Quantum free energy of a cubic–quartic well at T = 2

With ħ and Boltzmann's constant 1, H = p²/2 + V on the whole line, and V = (1/4)x⁴ + x³ + 2x². Bound F = −T ln Z, where Z = tr e^(−H/T).

Bounds are rounded outwards (lower ones down, upper ones up), and the gaps between them come from the printed numbers, unless stated otherwise.

Take a Gaussian state centred at −1/3 with variances 5/9 in x and 2 in p. By Wick, ⟨x⁴⟩ = 106/81, ⟨x³⟩ = −16/27 and ⟨x²⟩ = 2/3, so ⟨H⟩ = 1 + 53/162 − 16/27 + 4/3 = 335/162. The variances' product is (n + ½)² = 10/9, and that Bose occupation n gives the entropy S = (n + 1)ln(n + 1) − n ln n ≈ 1.01234. Any state has ⟨H⟩ − TS ≥ F (Gibbs–Bogoliubov), so F ≤ 0.0433.

Oscillator states |n⟩ of frequency 2 about −1/3 have ⟨H⟩ ≈ 0.093750n² + 1.6771n + 1.0268, whose lowest values are 1.027, 2.798, 4.756, 6.902, 9.235. By Peierls's inequality their Boltzmann factors sum to at most Z, so all those with n ≤ 39 together give F ≤ 0.0335.

From below, V = (5/4)x² + (1/2)x − 1/16 + P with P = (1/4)(x² + 2x − 1/2)² ≥ 0. Dropping P lowers every level, and leaves a harmonic well with floor −9/80 at −1/5 and ω² = 5/2. The floor plus T ln(2 sinh(ω/2T)), about −0.1125 − 0.4182, gives F ≥ −0.5307.

Golden–Thompson, tr e^(A+B) ≤ tr e^A e^B, puts F above its classical value: Z ≤ √(T/2π) ∫e^(−V/T). The first factor is 0.56419, and interval arithmetic puts the integral at most 1.8845, so F ≥ −0.1226. Keeping ω²(x + 1/3)²/2 with the kinetic energy, for ω = 2, Mehler's kernel gives Z ≤ √(ω/(2π sinh(ω/T))) ∫exp((κ(x + 1/3)² − V)/T) with κ = ω²/2 − Tω tanh(ω/2T) ≈ 0.1515. The first factor is 0.52044, and with κ unrounded the integral is at most 1.9754, so F ≥ −0.0554.

Jensen's inequality for paths about their centroid (Feynman–Hibbs) smears V with variance 1/(12T) = 1/24 into (1/4)x⁴ + x³ + (33/16)x² + (1/8)x + 65/768. The same formula then bounds Z from below, with an integral of at least 1.8039, so F ≤ −0.0351. Binding paths to their centroid with frequency ω = 2 (Feynman–Kleinert) cuts the variance to v = (T/ω²)(u coth u − 1) ≈ 0.0409884, where u = ω/2T, and adds T ln(sinh u/u) − ω²v/2 ≈ 0.000673. The potential is then about 0.25x⁴ + x³ + 2.061x² + 0.1230x + 0.08391. Unrounded, it gives an integral of at least 1.80459, so F ≤ −0.0359.

Another split, picked for its gap in a larger basis, is V = (7/2)x² + 5x − 25/4 + P with P = (1/4)(x² + 2x − 5)². Now keep P, and let Π project on the harmonic well's lowest states. The levels of ΠHΠ bound F from above. Replacing P by the smaller PΠ(ΠPΠ)⁻¹ΠP (Bazley–Fox) bounds it from below, and changes only finitely many harmonic levels, so the rest sum exactly. Gaps are relative to the estimated mean energy above V's minimum, Δ ≈ 2.15.
states | F ≥ | F ≤ | gap/Δ | time
2 | −2.599 | 0.702 | 154% | <0.01 s
4 | −0.364 | 0.127 | 23% | <0.01 s
6 | −0.058 | −0.012 | 2.1% | <0.01 s
8 | −0.0377 | −0.0337 | 0.19% | <0.01 s
12 | −0.036374 | −0.036312 | 0.0029% | <0.01 s
16 | −0.0363629 | −0.0363615 | 6.5×10⁻⁵% | <0.01 s
24 | −0.0363627 | −0.0363626 | 4.7×10⁻⁶% | <0.01 s
With 8 states the first levels lie in [0.9715, 0.9716], [2.8006, 2.8010], [4.6281, 4.6289], [6.559, 6.562], [8.60, 8.65]. With the first split, 12 states would leave an unrounded gap of 0.027% of Δ. That split's harmonic bound beats the first row's lower bound.

These are the bounds on F over a range of temperatures, with each simple method's parameters chosen anew.
T | harmonic: F ≥ | classical: F ≥ | Mehler: F ≥ | 24 states | Gaussian: F ≤ | Peierls: F ≤ | Hibbs: F ≤ | Kleinert: F ≤
8 | −12.491 | −10.929 | −10.906 | [−10.898, −10.892] | −10.591 | −10.694 | −10.895 | −10.895
4 | −3.734 | −2.935 | −2.894 | [−2.883, −2.882] | −2.718 | −2.758 | −2.882 | −2.882
2 | −0.531 | −0.123 | −0.056 | [−0.037, −0.036] | 0.044 | 0.034 | −0.035 | −0.035
1 | 0.467 | 0.641 | 0.770 | [0.797, 0.798] | 0.830 | 0.830 | 0.804 | 0.799
1/2 | 0.694 | 0.676 | 0.912 | [0.958, 0.959] | 0.973 | 0.974 | 0.997 | 0.964